Beyond T2 with three-electron density matrices: s-tetrazine (C₂H₂N₄) with C1–H1 at 1.6 Å, (8e, 8o)

The model geometry is planar D2h, with these bond lengths in Å: C1–N1, C1–N4, C2–N2, C2–N3 1.33; N1–N2, N3–N4 1.31; C1–H1, C2–H2 1.09. Angle: N2–N1–C1 117°. From there C1–H1 is set to 1.6 Å, the pieces moving rigidly. H is the Coulomb Hamiltonian of 8 electrons in the 8 natural orbitals of a ¹A₁ CASSCF/6-31G solution, with 17 inner orbitals (10 a₁, 7 b₂) kept full. This finite model is defined by its integrals in double precision, and its lower bounds say nothing about the continuum.

Orbitals (C2v labels; main atomic weights):
1 (b₁): π(C–N, N–N); N2/N3 2p 36%, N1/N4 2p 32%, C2 2p 17%
2 (a₁): σ(C1–H1); H1 1s 45%, C1 2p 38%
3 (b₁): π(C–N); C1 2p 33%, C2 2p 30%, N1/N4 2p 20%
4 (a₂): π(N–N); N2/N3 2p 50%, N1/N4 2p 50%
5 (a₂): π*(N–N); N1/N4 2p 50%, N2/N3 2p 50%
6 (b₁): π*(C–N); C1 2p 36%, C2 2p 32%, N1/N4 2p 17%
7 (a₁): σ*(C1–H1); H1 1s 54%, C1 2p 27%
8 (b₁): π*(C–N, N–N); N2/N3 2p 33%, N1/N4 2p 30%, C2 2p 20%

The determinant Φ with occupations |22220000⟩ lies at −294.3135 hartree. E is H's lowest singlet eigenvalue, in millihartree (mEh) from there, and −E will be called the correlation energy. How much of the gap that the two-electron conditions leave do the four three-electron conditions close, and which of them matter?

Energy bounds are rounded outwards (lower ones down, upper ones up). The gaps and percentages that follow come from the printed numbers, except the last sentence's shares, which are rounded to add up to 100%.

⟨H⟩ is linear in the one- and two-electron density matrices (the moments), so its minimum under conditions that every state obeys is a lower bound, here certified in interval arithmetic. The minimizing moments are called the optimum. With annihilators a, occupations n = a†a and their total N, ⟨B†B⟩ ≥ 0 for any linear combination B of monomials aa (D), a†a† (Q) or a†a (G). For aaa (T1) or a†aa (T2), the three-electron terms cancel in ⟨B†B + BB†⟩ ≥ 0. The moments are spin-invariant, and obey the sum rules ⟨X(N − 8)⟩ = ⟨XS_z⟩ = 0 for X = 1 or a†a.

Full CI (492 ¹A₁ functions) gives a state Ψ with the leading weights |22220000⟩ 0.812, |22111100⟩ 0.040, |20220020⟩ 0.034, |22202000⟩ 0.030, |22020200⟩ 0.020, |12211001⟩ 0.019. Ψ proves E ≤ −145.0645 and is numerically exact, so a lower bound's gap to that is its own slack. With two-electron moments alone:
conditions | E ≥ | gap | gap over −E | seconds
DQG | −167.5 | 22.4355 | 15% | 0.2
DQG+T1 | −151.94 | 6.8755 | 4.7% | 0.4
DQG+T1+T2 | −146.182 | 1.1175 | 0.77% | 2.1

T1 and T2 each ask only that a sum of two squares be positive. With three-electron moments as further unknowns, each square can be held positive alone: ⟨B†B⟩ ≥ 0 for B of type aaa (D3) and a†a†a† (Q3), which add up to T1, and a†aa (E3) and a†a†a (F3), which add up to T2. The sum rules, now also with X = a†a†aa, tie the 56 electron triples to the 28 pairs. The unknowns grow from 352 to 4,488, and the new conditions are matrices of these sizes, by spatial symmetry.
operators | a₁ | a₂ | b₁ | b₂
D3, Q3, spin 1/2 | 42 | 42 | 52 | 32
D3, Q3, spin 3/2 | 14 | 14 | 12 | 16
E3, F3, spin 1/2 | 128 | 128 | 160 | 96
E3, F3, spin 3/2 | 56 | 56 | 64 | 48

Each line below adds some of them to DQG+T1+T2. An eigenvalue is the least value of a condition's mean square over B with coefficients of norm 1, and the last column has those below −10⁻⁵ of the conditions left out, at the optimum found. That optimum is uncertified. Its three-electron moments do not enter ⟨H⟩ and need not be unique, so one violated inequality can sometimes be mended at no cost, even where the whole condition cannot.
added | E ≥ | gap over −E | share of the DQG+T1+T2 gap closed | seconds | eigenvalues
D3 and Q3 | −146.169 | 0.76% | 1.2% | 65 | E3 −0.0052, F3 −0.0049
E3 | −145.525 | 0.32% | 59% | 60 | D3 −0.00011, Q3 −0.0019, F3 −0.0034
F3 | −145.524 | 0.32% | 59% | 54 | D3 −0.0017, Q3 −0.00009, E3 −0.0028
E3 and F3 | −145.2465 | 0.13% | 84% | 63 | D3 −0.00004, Q3 −0.00005
all four | −145.2436 | 0.12% | 84% | 66 | –

With D3 and Q3, the optimum violates E3, for example on orbitals 2 [σ(C1–H1)], 6 [π*(C–N)] and 7 [σ*(C1–H1)]. Take B₁ = a†₇↓a₆↑a₂↑ and B₂ = a†₂↓a₇↑a₆↑.
rounded mean of | Ψ | optimum
B₁†B₁ = n₂↑n₆↑(1−n₇↓) = n₂↑n₆↑ − n₂↑n₆↑n₇↓ | 0.0538 | 0.0557
B₂†B₂ = (1−n₂↓)n₆↑n₇↑ | 0.0025 | 0.0015
B₁†B₂ = n₆↑a†₂↑a†₂↓a₇↓a₇↑ | −0.0115 | −0.0117
In the last column the cross term's size exceeds the Cauchy–Schwarz limit √(0.0557×0.0015) = 0.0091. For B = B₁ + 4B₂, ⟨B†B⟩ = 0.0557 + 16×0.0015 − 8×0.0117 = −0.0139, against 0.0018 in Ψ. T2 lets this pass, because the optimum's ⟨BB†⟩ is about 13, which makes up for it. Imposing this 2×2 block alone gives E ≥ −146.167, closing 0.2% of the gap of that rung.

With E3, the optimum violates F3, for example on orbitals 2 [σ(C1–H1)], 3 [π(C–N)], 4 [π(N–N)], 7 [σ*(C1–H1)] and 8 [π*(C–N, N–N)]. Take B₁ = a†₇↑a†₇↓a₄↓, B₂ = a†₂↑a†₂↓a₄↓ and B₃ = a†₃↓a†₄↑a₈↓.
rounded mean of | Ψ | optimum
B₁†B₁ = n₄↓(1−n₇↑)(1−n₇↓) = n₄↓ − n₄↓n₇↑ − n₄↓n₇↓ + n₄↓n₇↑n₇↓ | 0.8879 | 0.8873
B₂†B₂ = (1−n₂↑)(1−n₂↓)n₄↓ | 0.0372 | 0.0372
B₃†B₃ = (1−n₃↓)(1−n₄↑)n₈↓ | 0.0012 | 0.0013
B₁†B₂ = n₄↓a†₂↑a†₂↓a₇↓a₇↑ | −0.1810 | −0.1811
B₁†B₃ = a†₄↓a₇↓a₇↑a†₃↓a†₄↑a₈↓ = a†₃↓a†₄↑a†₄↓a₈↓a₇↓a₇↑ | −0.0002 | −0.0001
B₂†B₃ = a†₄↓a₂↓a₂↑a†₃↓a†₄↑a₈↓ = a†₃↓a†₄↑a†₄↓a₈↓a₂↓a₂↑ | 0.0001 | −0.0014
For B = B₁ + 5B₂ + 3B₃, the last column gives ⟨B†B⟩ = 0.8873 + 25×0.0372 + 9×0.0013 − 10×0.1811 − 6×0.0001 − 30×0.0014 = −0.0246, against 0.0205 in Ψ. T2 lets this pass, because the optimum's ⟨BB†⟩ is about 9.4, which makes up for it. Imposing this 3×3 block alone gains next to nothing.

With F3, the optimum violates E3, for example on orbitals 2 [σ(C1–H1)], 6 [π*(C–N)], 7 [σ*(C1–H1)] and 8 [π*(C–N, N–N)]. Take B₁ = a†₈↓a₂↓a₂↑, B₂ = a†₈↓a₇↓a₇↑ and B₃ = n₆↑a₈↑.
rounded mean of | Ψ | optimum
B₁†B₁ = n₂↑n₂↓(1−n₈↓) = n₂↑n₂↓ − n₂↑n₂↓n₈↓ | 0.92883 | 0.92826
B₂†B₂ = n₇↑n₇↓(1−n₈↓) | 0.03871 | 0.03867
B₃†B₃ = n₆↑n₈↑ | 0.00200 | 0.00198
B₁†B₂ = (1−n₈↓)a†₂↑a†₂↓a₇↓a₇↑ | −0.18947 | −0.18939
B₁†B₃ = n₆↑a†₂↑a†₂↓a₈↓a₈↑ | −0.00031 | −0.00051
B₂†B₃ = n₆↑a†₇↑a†₇↓a₈↓a₈↑ | 0.00008 | 0.00113
For B = B₁ + 5B₂ − 2B₃, the last column gives ⟨B†B⟩ = 0.92826 + 25×0.03867 + 4×0.00198 − 10×0.18939 + 4×0.00051 − 20×0.00113 = −0.01153, against 0.00952 in Ψ. T2 lets this pass, because the optimum's ⟨BB†⟩ is about 0.83, which makes up for it. Imposing this 3×3 block alone gains next to nothing.

The optima can be compared with Ψ. In this selection, n with no arrow counts both spins, and S is an orbital's spin.
rounded mean of | Ψ | all four | DQG+T1+T2 | DQG
n₁ | 1.945 | 1.944 | 1.944 | 1.932
n₂ | 1.914 | 1.913 | 1.913 | 1.906
n₃ | 1.879 | 1.879 | 1.876 | 1.865
n₄ | 1.861 | 1.861 | 1.859 | 1.854
n₅ | 0.144 | 0.144 | 0.147 | 0.152
n₆ | 0.118 | 0.118 | 0.121 | 0.130
n₇ | 0.086 | 0.086 | 0.087 | 0.093
n₈ | 0.054 | 0.054 | 0.055 | 0.067
a†₇↑a†₇↓a₂↓a₂↑ | −0.195 | −0.195 | −0.195 | −0.199
a†₅↑a†₅↓a₄↓a₄↑ | −0.175 | −0.175 | −0.175 | −0.166
a†₆↑a†₆↓a₃↓a₃↑ | −0.146 | −0.146 | −0.147 | −0.137
S₄·S₆ | −0.028 | −0.028 | −0.029 | −0.034
S₃·S₅ | −0.028 | −0.028 | −0.029 | −0.034

So −145.2436 ≤ E ≤ −145.0645. The three-electron conditions divide the gap by about 1.1175/0.1791 = 6.2, for 31 times the run time. What is left is the sum of the certificate's squares in Ψ. In the one found, before rounding, F3 holds 49%, E3 holds 48% and the others 3%.